Is there a gap in a qubit chain with the moves 001 ↔ 111, 010 ↔ 100 and 011 ↔ 110?

Each site of an infinite chain has the states |0⟩, |1⟩, and H = Σhᵢ, where hᵢ acts on 3 consecutive sites as P₁ + 2P₂ + 2P₃ + P₄, with orthogonal projectors on
P₁: 3|001⟩ − |111⟩
P₂: 3|010⟩ − 2|100⟩
P₃: 2|011⟩ − |110⟩
P₄: |101⟩
Bound Δ, the infimum of the positive spectrum over all finite defects and domain walls between zero-energy states.

All bounds are rounded outwards (lower ones down, upper ones up). The percentage width comes from the printed bounds, as does the percentage after “at least”, which is rounded down.

Up to period 3, the repeating pattern on which no term acts is 0.

Upper bounds. H maps a finite defect in such patterns only to other shapes and positions of it, and any positive level among these is at least Δ (z is the Bloch phase per step, tried at ±1). A search of hundreds of defects for low levels gave this example:
- …000 1 000… reaches more than 1000 shapes. Keeping 3, 10, 40, 200, 1000 of them, always adding the narrowest neighbour (widths up to 4, 6, 8, 10, 12), and minimizing ⟨H²⟩/⟨H⟩, which ignores zero modes, gives Δ ≤ 1.03, 1.01, 1.01, 1.000, 1.000, the last at z = 1.

On 4 sites, h₁+h₂ splits the strings on which it acts into connected classes:
0001 0111 1101: [[9,−3,0], [−3,17,−8], [0,−8,14]]/10, eigenvalues 3/5, 1, 12/5
0010 0100 1000 1011 1110: [[297,−120,0,0,−39], [−120,260,−120,0,0], [0,−120,80,0,0], [0,0,0,338,−104], [−39,0,0,−104,65]]/130, characteristic polynomial 4225x⁵ − 33800x⁴ + 89831x³ − 85180x² + 17076x − 576, eigenvalues 0.0422, 0.213, 1.63, 2.86, …
0011 0101 0110 1001 1010 1100 1111: [[325,0,−104,0,0,0,−39], [0,310,0,−120,0,0,0], [−104,0,260,0,0,−104,0], [0,−120,0,197,0,0,−39], [0,0,0,0,310,−120,0], [0,0,−104,0,−120,132,0], [−39,0,0,−39,0,0,26]]/130, eigenvalues 0.0634, 0.216, 1.00, 1.65, …

On 5 sites, h₁+h₂+h₃ has these classes:
the 16 strings connected to 00001: eigenvalues 0.0650, 0.133, 0.367, 0.843, …
the 15 strings connected to 00011: eigenvalues 0.171, 0.341, 0.819, 1.17, …

A short certificate, checked exactly, is M = 0.16{h₁,h₂} + 0.55{h₂,h₃} + 0.29{h₃,h₄} + 0.53{h₁,h₃} + 0.47{h₂,h₄} + {h₁,h₄} + ΣᵢΣ_P aᵢ(P) g(P) Pᵢ ≥ 0, where h = Σg(P) P:
projector | g | a₁, a₂, a₃, a₄ | g − Σa
P₁ | 1 | 0.5, 0.35, −0.1, 0.05 | 0.2
P₂ | 2 | 0.1, 0.6, 0.8, 0.3 | 0.2
P₃ | 2 | 0.05, 0.8, 0.65, 0.3 | 0.2
P₄ | 1 | 0.2, 0.5, 0.25, −0.15 | 0.2
The anticommutators have total weight 1 at each distance up to 3, as in H², and farther terms commute and have products ≥ 0. So the translates of M add up to at most H² − 0.2H, and Δ ≥ 0.2.

Lower bounds. Let εₘ be the least nonzero level of m consecutive terms with open ends. Terms more than 2 apart commute, so their products are ≥ 0, and ‖h‖ ≤ 2. Squaring the block and adding its translates, as Knabe did, then gives Δ ≥ (mεₘ − 2² × 2)/(m − 2), which no length below makes positive. More flexibly, a semidefinite program makes Σᵢⱼhᵢhⱼ/(m − |i − j|) − γΣhᵢ/m + Y⊗1 − 1⊗Y ≥ 0 on the block, where Y acts on the excited states of m − 1 terms, within each class of strings that they connect. Over all translates Y cancels and only distant products are missing, so H² ≥ γH and Δ ≥ γ.
m | largest matrix | εₘ ≥ | in the class of | unknowns in Y | γ | seconds
3 | 16 | 0.0650 | 00001 | 49 | 0.0750 | 0.04
4 | 32 | 0.0679 | 000001 | 256 | 0.368 | 0.09
5 | 64 | 0.0686 | 0000001 | 1024 | 0.549 | 0.8
6 | 128 | 0.0687 | 00000001 | 4096 | 0.687 | 17
7 | 256 | 0.0687 | 000000001 | – | not run | 0.08

What mattered at m = 5. Each version of that inequality is limited by a worst block state (uncertified), whose products at distance 0, 1, … add up to about the best γ, in units of its energy. With Y = 0 it has 40, 48, 10, 2, <1% of its energy on successive terms, whereas Y forces equal shares.
version | % of its energy in the leading parts of h | products by distance | γ
Y = 0 | P₂: 59, P₁: 35, P₄: 4, P₃: 2 | 1.614, −2.139, 0.292, 0.013, 0.001 | none
no products beyond distance 2 | P₁: 46, P₃: 32, P₄: 16, P₂: 6 | 1.382, −1.227, −0.009 | 0.146
full | P₁: 56, P₃: 28, P₄: 10, P₂: 6 | 1.345, −1.116, −0.032, 0.214, 0.138 | 0.549

So 0.687 ≤ Δ ≤ 1.000, a width of 31% of the upper bound. The level ε₇ ≤ 0.0688, with 42, 45, 10, 2, 1, <1, ≈0% of its energy on successive terms, lies at least 89% below Δ: the ends put it inside the bulk gap.